Effective mass along ∇z from the ground state's density, in a rhombohedral lattice with space group R3̄m

In the infinite continuum, H = −∇² + (∇²√ρ)/√ρ has ground state √ρ, where

ρ = 1 − 0.6 C₁ − 0.1 C₂
C₁ = cos 3z
C₂ = cos(x + z) + cos(y − z) + cos(x − y − z)

The coordinates are the phases of the reciprocal basis vectors, in which ∇² = ∂x² + ∂x∂y + ∂y² + 0.1∂z². For small k along ∇z the lowest band is φ|k|². Bound φ = m/m*, which is also a mean-field condensate's superfluid fraction at this density.

Bounds are rounded outwards (lower ones down, upper ones up). Percentages come from the printed numbers.

For periodic u, the state √ρ exp(iκ(z + u)) has energy κ²J, where J = ⟨ρ|∇(z + u)|²⟩ is a mean over the cell. The best u is exact to order κ², so φ = min J/0.1. Term by term, 0.1 ≤ ρ ≤ 1.9, so φ ≥ 0.1. By Cauchy–Schwarz, any conserved current also gives a lower bound. A uniform one gives φ ≥ 1/⟨1/ρ⟩ ≥ 0.74, and straight streamlines (Leggett) the mean of each line's harmonic mean, φ ≥ 0.75. At fixed z, ρ averages to 1 − 0.6 cos 3z, so the best u(z) gives the harmonic mean of that, φ ≤ 0.81.

Any u has a residual r = ∇·ρ∇(z + u), and correcting it would lower J by exactly ⟨r (−∇·ρ∇)⁻¹ r⟩. Replacing ρ there by its extremes puts the minimum between J − R/0.1 and J − R/1.9, where R = ⟨r (−∇²)⁻¹ r⟩. These six waves are needed, with −∇²f = tf:

wave | t | mean square
f₁ = sin 3z | 0.9 | 1/2
f₂ = sin(x + z) − sin(y − z) − sin(x − y − z) | 1.1 | 3/2
f₃ = sin(x − 2z) − sin(y + 2z) − sin(x − y + 2z) | 1.4 | 3/2
f₄ = sin(x + 4z) − sin(y − 4z) − sin(x − y − 4z) | 2.6 | 3/2
f₅ = sin 6z | 3.6 | 1/2
f₆ = sin(2x + 2z) − sin(2y − 2z) − sin(2x − 2y − 2z) | 4.4 | 3/2

∇z·∇C₁ = −0.3 f₁ and ∇z·∇C₂ = −0.1 f₂. So u = 0 has r = 0.18 f₁ + 0.01 f₂ and R = 0.18²×(1/2)/0.9 + 0.01²×(3/2)/1.1 ≈ 0.01814, giving −0.82 ≤ φ ≤ 0.91, which gains nothing from below. Next vary u in f₁ and f₂.

−∇·(C₁∇f₁) = (9/10) f₅
−∇·(C₂∇f₁) = −(3/10) f₃ + (3/5) f₄
−∇·(C₁∇f₂) = (2/5) f₃ + (7/10) f₄
−∇·(C₂∇f₂) = −(7/10) f₃ + (11/10) f₆

With coefficients c₁ and c₂, J = 0.1 − 0.18 c₁ − 0.03 c₂ + 0.45 c₁² + 1.65 c₂². Near its minimum, u = 0.2 f₁ + 0.01 f₂ has J ≈ 0.0819 and
r = −0.001 f₂ − 0.0043 f₃ + 0.0162 f₄ + 0.108 f₅ + 0.0011 f₆.
Then R ≈ 0.001793 (its largest parts being 90% from f₅, 8.4% from f₄ and 1.1% from f₃), so 0.63 ≤ φ ≤ 0.81. The best u has the symmetry of ∇z·∇ρ, and all such waves up to a cutoff give:

symmetrized waves in u | J/0.1 ≤ | φ ≥ | φ ≤ | width/(1 − φ) | time
2 with t ≤ 1.1 | 0.82 | 0.64 | 0.81 | 83% | 0.8 ms
5 with t ≤ 3.5 | 0.82 | 0.64 | 0.81 | 83% | 0.4 ms
11 with t ≤ 5.9 | 0.798 | 0.776 | 0.797 | 10% | 0.6 ms
25 with t ≤ 11 | 0.7952 | 0.7919 | 0.7951 | 1.6% | 0.8 ms
57 with t ≤ 20.6 | 0.79473 | 0.79419 | 0.79470 | 0.25% | 1 ms
126 with t ≤ 36.9 | 0.794645 | 0.794591 | 0.794642 | 0.025% | 3 ms
278 with t ≤ 65.1 | 0.7946341 | 0.7946315 | 0.7946340 | 0.0012% | 5 ms

So 1.2584409 ≤ m*/m ≤ 1.2584450. Second order in ρ − 1 gives 1 − 0.01814/0.1, which is provably too high, by about 12% of 1 − φ. Along ∇x, φ lies in [0.992, 0.993], so that direction is lighter.

Changing the modulation gives:

ρ | second order | certified φ
1 − 0.3 C₁ − 0.05 C₂ | 0.955 | [0.953, 0.954]
1 − 0.1 C₂ | 0.999 | [0.998, 0.999]
1 − 0.6 C₁ | 0.820 | [0.799, 0.801]